A sum of squares for a Heisenberg magnet on a graph of five sites and seven bonds

Site i has spin sᵢ and spin vector Sᵢ (ħ = 1). Enclose the lowest eigenvalue E₀ of
  H = S₁·S₂ + S₁·S₃ + S₁·S₄ + S₂·S₅ + S₃·S₄ + S₃·S₅ + S₄·S₅, with all spins 1/2

Bounds are rounded outwards (lower ones down, upper ones up). Percentages come from the rounded numbers as printed.

The aim is to write the energy as a constant plus squares A†A, whose means cannot be negative. Write [i j] for 4Sᵢ·Sⱼ. For spins ½, [i j]² = 3 − 2[i j] and [i j][j k] + [j k][i j] = 2[i k]. H is unchanged by the site permutations (1 5) and (3 4). Average the ground state over the group that these generate, and write ≃ between operators that then have equal means. Let K = 4H ≃ 2[1 2] + 4[1 3] + [3 4], and take
  A₁ = [1 2] + [2 3] + 3[2 4] + [2 5] − 3[3 4]
    A₁² = 63 − 2[1 2] + 2[1 3] + 6[1 4] + 2[1 5] − 6[1 2][3 4] − 20[2 3] − 12[3 4] + 2[3 5] − 24[2 4] + 6[4 5] − 2[2 5] − 6[2 5][3 4] ≃ 63 − 4[1 2] + 16[1 3] + 2[1 5] − 12[1 2][3 4] − 44[2 3] − 12[3 4]
  A₂ = 10 + 3[2 5] + [3 4] + 2[3 5] + 2[4 5]
    A₂² = 154 + 42[2 5] + 26[3 4] + 36[3 5] + 36[4 5] + 6[2 5][3 4] + 12[2 3] + 12[2 4] ≃ 154 + 42[1 2] + 26[3 4] + 72[1 3] + 6[1 2][3 4] + 24[2 3]
Let W = A₁² + 2A₂², and compare it with the energy term by term:
operator | coefficient in W | in 40K
[1 2] | −4 + 2·42 = 80 | 80
[1 3] | 16 + 2·72 = 160 | 160
[3 4] | −12 + 2·26 = 40 | 40
[1 5] | 2 | 0
[1 2][3 4] | −12 + 2·6 = 0 | 0
[2 3] | −44 + 2·24 = 4 | 0
1 | 63 + 2·154 = 371 | 0
So 40K ≃ W − 371 − 2[1 5] − 4[2 3]. As ⟨W⟩ ≥ 0 and each bracket is −3 or 1, 4E₀ ≥ (−371 − 2 − 4)/40 = −9.425.

For an upper bound, take the state with
  S₂ + S₃ + S₄ (spin 3/2) and S₁ + S₅ (spin 1) coupled to spin 1/2 up, with scalar product −5/2 and ⟨S₁ᶻ⟩ = ⟨S₅ᶻ⟩ = −1/6, ⟨S₂ᶻ⟩ = ⟨S₃ᶻ⟩ = ⟨S₄ᶻ⟩ = 5/18
In a group of sites at its largest spin p, Sᵢ acts as sᵢ/p times the group's spin, and an inner bond gives sᵢsⱼ. The moments follow from a rule: if spins p and q are coupled to total spin S with Sᶻ = S, the first has the mean z component [S(S+1) + p(p+1) − q(q+1)]/(2S + 2). This gives ⟨H⟩ = −5/12 − 5/12 − 5/12 − 5/12 + 1/4 − 5/12 − 5/12 = −9/4 = −2.25.

Hence −2.3563 ≤ E₀ ≤ −2.25, a gap of 4.7% of the trial energy's depth below the spectrum's mean (at 0). Numerically (uncertified) E₀ ≈ −2.2500, so the lower bound has all of the slack.